The vorticity at which a superconducting disc nucleates in a uniform field

The linearized Ginzburg–Landau operator H = (−i∇ − A)² − 6r² acts on the continuum disc r < 1, with ∂ψ/∂r = −2ψ at r = 1. The field is B = 14, plus a line of 0.5 flux quanta at the centre, where ψ vanishes, so A_φ = 0.5/r + 7r. Which angular factor e^(imφ) has the lowest level E, and what is E?

Bounds, including those on the potential, are rounded outwards (lower ones down, upper ones up). Gaps come from the printed numbers.

The enclosed flux is Φ = 0.5 + 7r² quanta, and sector m has the potential (m − Φ)²/r² − 6r². Since 0.5 ≤ Φ ≤ 7.5, any m < 0 or m > 8 has a higher potential everywhere than the nearer of those two, and can't be lowest. Put x = r² and write the radial function as r^|m − 0.5| f(x). For f > 0 obeying the boundary conditions, a sector's lowest level lies within the range of Hf/f (Barta). When its numerator and denominator are expanded in x^j(1 − x)^(n − j), with n the larger degree, Hf/f is a weighted mean of the ratios of their coefficients. Numerical solutions suggest separating the sectors at 8.7.

The potential alone exceeds 13.5 for m = 0.

m = 4: Hf = −4x f″ − 18f′ − (49 − 43x)f, with f′(1) = −(11/4)f(1).
  f = 169 − 538x + 859x² − 893x³ + 649x⁴ − 323x⁵ + 99x⁶ − 14x⁷, f′ = −538 + 1718x − 2679x² + 2596x³ − 1615x⁴ + 594x⁵ − 98x⁶,
  Hf/f = (1403 − 4167x + 4429x² + 2814x³ − 15290x⁴ + 21162x⁵ − 14624x⁶ + 4943x⁷ − 602x⁸)/(169 − 538x + 859x² − 893x³ + 649x⁴ − 323x⁵ + 99x⁶ − 14x⁷).
The ratios are 1403/169 ≈ 8.30, 7057/814 ≈ 8.67, 14544/1825 ≈ 7.97, 20449/2427 ≈ 8.43, 17580/2069 ≈ 8.50, 9445/1157 ≈ 8.16, 3474/413 ≈ 8.41, 720/86 ≈ 8.37, 68/8 ≈ 8.50, all below 8.7.

m = 1: Hf = −4x f″ − 6f′ − (7 − 43x)f, with f′(1) = −(5/4)f(1).
  f = 54 − 153x + 198x² − 141x³ + 55x⁴ − 9x⁵, f′ = −153 + 396x − 423x² + 220x³ − 45x⁴,
  Hf/f = (540 − 567x − 2043x² + 5541x³ − 5458x⁴ + 2428x⁵ − 387x⁶)/(54 − 153x + 198x² − 141x³ + 55x⁴ − 9x⁵).
The ratios are 540/54 ≈ 10.00, 2673/171 ≈ 15.63, 3222/243 ≈ 13.26, 2499/201 ≈ 12.43, 1337/100 ≈ 13.37, 368/29 ≈ 12.69, 54/4 ≈ 13.50, all above 8.7.

m = 2: Hf = −4x f″ − 10f′ − (21 − 43x)f, with f′(1) = −(7/4)f(1).
  f = 61 − 184x + 269x² − 237x³ + 131x⁴ − 42x⁵ + 6x⁶, f′ = −184 + 538x − 711x² + 524x³ − 210x⁴ + 36x⁵,
  Hf/f = (559 − 1045x − 763x² + 5016x³ − 7482x⁴ + 5435x⁵ − 1932x⁶ + 258x⁷)/(61 − 184x + 269x² − 237x³ + 131x⁴ − 42x⁵ + 6x⁶).
The ratios are 559/61 ≈ 9.16, 2868/243 ≈ 11.80, 4706/446 ≈ 10.55, 5091/483 ≈ 10.54, 3617/328 ≈ 11.03, 1519/140 ≈ 10.85, 384/35 ≈ 10.97, 46/4 ≈ 11.50, all above 8.7.

m = 3: Hf = −4x f″ − 14f′ − (35 − 43x)f, with f′(1) = −(9/4)f(1).
  f = 71 − 223x + 354x² − 366x³ + 265x⁴ − 132x⁵ + 41x⁶ − 6x⁷, f′ = −223 + 708x − 1098x² + 1060x³ − 660x⁴ + 246x⁵ − 42x⁶,
  Hf/f = (637 − 1886x + 2177x² + 472x³ − 5213x⁴ + 7651x⁵ − 5515x⁶ + 1973x⁷ − 258x⁸)/(71 − 223x + 354x² − 366x³ + 265x⁴ − 132x⁵ + 41x⁶ − 6x⁷).
The ratios are 637/71 ≈ 8.97, 3210/345 ≈ 9.30, 6811/781 ≈ 8.72, 9600/1051 ≈ 9.13, 8382/910 ≈ 9.21, 4721/519 ≈ 9.10, 1765/190 ≈ 9.29, 360/41 ≈ 8.78, 38/4 ≈ 9.50, all above 8.7.

m = 5: Hf = −4x f″ − 22f′ − (63 − 43x)f, with f′(1) = −(13/4)f(1).
  f = 104 − 340x + 555x² − 597x³ + 464x⁴ − 264x⁵ + 105x⁶ − 26x⁷ + 3x⁸, f′ = −340 + 1110x − 1791x² + 1856x³ − 1320x⁴ + 630x⁵ − 182x⁶ + 24x⁷,
  Hf/f = (928 − 2968x + 4145x² − 1628x³ − 4743x⁴ + 10124x⁵ − 9595x⁶ + 4953x⁷ − 1307x⁸ + 129x⁹)/(104 − 340x + 555x² − 597x³ + 464x⁴ − 264x⁵ + 105x⁶ − 26x⁷ + 3x⁸).
The ratios are 928/104 ≈ 8.92, 5384/596 ≈ 9.03, 13809/1579 ≈ 8.75, 22235/2504 ≈ 8.88, 23254/2601 ≈ 8.94, 16232/1830 ≈ 8.87, 7730/870 ≈ 8.89, 2411/269 ≈ 8.96, 450/49 ≈ 9.18, 38/4 ≈ 9.50, all above 8.7.

m = 6: Hf = −4x f″ − 26f′ − (77 − 43x)f, with f′(1) = −(15/4)f(1).
  f = 131 − 434x + 685x² − 657x³ + 397x⁴ − 140x⁵ + 22x⁶, f′ = −434 + 1370x − 1971x² + 1588x³ − 700x⁴ + 132x⁵,
  Hf/f = (1197 − 2049x − 4393x² + 19700x³ − 29420x⁴ + 21779x⁵ − 7714x⁶ + 946x⁷)/(131 − 434x + 685x² − 657x³ + 397x⁴ − 140x⁵ + 22x⁶).
The ratios are 1197/131 ≈ 9.14, 6330/483 ≈ 13.11, 8450/832 ≈ 10.16, 8895/843 ≈ 10.55, 6365/524 ≈ 12.15, 2191/200 ≈ 10.96, 504/43 ≈ 11.72, 46/4 ≈ 11.50, all above 8.7.

m = 7: Hf = −4x f″ − 30f′ − (91 − 43x)f, with f′(1) = −(17/4)f(1).
  f = 165 − 556x + 870x² − 805x³ + 457x⁴ − 148x⁵ + 21x⁶, f′ = −556 + 1740x − 2415x² + 1828x³ − 740x⁴ + 126x⁵,
  Hf/f = (1665 − 1469x − 11308x² + 33889x³ − 42162x⁴ + 26819x⁵ − 8275x⁶ + 903x⁷)/(165 − 556x + 870x² − 805x³ + 457x⁴ − 148x⁵ + 21x⁶).
The ratios are 1665/165 ≈ 10.09, 10186/599 ≈ 17.01, 14843/999 ≈ 14.86, 13589/980 ≈ 13.87, 9209/592 ≈ 15.56, 3517/218 ≈ 16.13, 734/45 ≈ 16.31, 62/4 ≈ 15.50, all above 8.7.

m = 8: Hf = −4x f″ − 34f′ − (105 − 43x)f, with f′(1) = −(19/4)f(1).
  f = 208 − 705x + 1057x² − 867x³ + 382x⁴ − 71x⁵, f′ = −705 + 2114x − 2601x² + 1528x³ − 355x⁴,
  Hf/f = (2130 + 2637x − 32058x² + 66198x³ − 59641x⁴ + 23881x⁵ − 3053x⁶)/(208 − 705x + 1057x² − 867x³ + 382x⁴ − 71x⁵).
The ratios are 2130/208 ≈ 10.24, 15417/543 ≈ 28.39, 13077/652 ≈ 20.06, 6936/471 ≈ 14.73, 4925/193 ≈ 25.52, 926/43 ≈ 21.53, 94/4 ≈ 23.50, all above 8.7.

So the ground state has m = 4. Polynomials fitted to flatten Hf/f about the numerical energies, checked exactly, for it and for m = 5, which lies about 0.637 higher:
degree | E ≥ | E ≤ | m = 5 level ≥ | ≤ | E's gap/splitting | seconds
3 | −7 | 15 | −10 | 17 | 35 | 0.01
4 | 5.1 | 10.6 | 4.8 | 12.0 | 8.6 | 0.01
6 | 8.27 | 8.44 | 8.88 | 9.10 | 0.27 | 0.02
8 | 8.3577 | 8.3602 | 8.9939 | 8.9970 | 0.0039 | 0.03
11 | 8.3589230 | 8.3589248 | 8.9954804 | 8.9954826 | 2.8e-6 | 0.04

The candidate sectors' lowest levels are about 26.304 (m = 0), 12.304 (m = 1), 10.664 (m = 2), 9.096 (m = 3), 8.3589 (m = 4), 8.9955 (m = 5), 11.311 (m = 6), 15.471 (m = 7) and 21.565 (m = 8).

The lowest sector as B is scaled, with the flux line fixed:
factor | m | lower | upper
0.3 | 1 | 1.8840 | 1.8841
0.55 | 2 | 4.1326 | 4.1327
0.85 | 3 | 6.9956 | 6.9957
1 | 4 | 8.3589 | 8.3590
1.1 | 5 | 9.4104 | 9.4105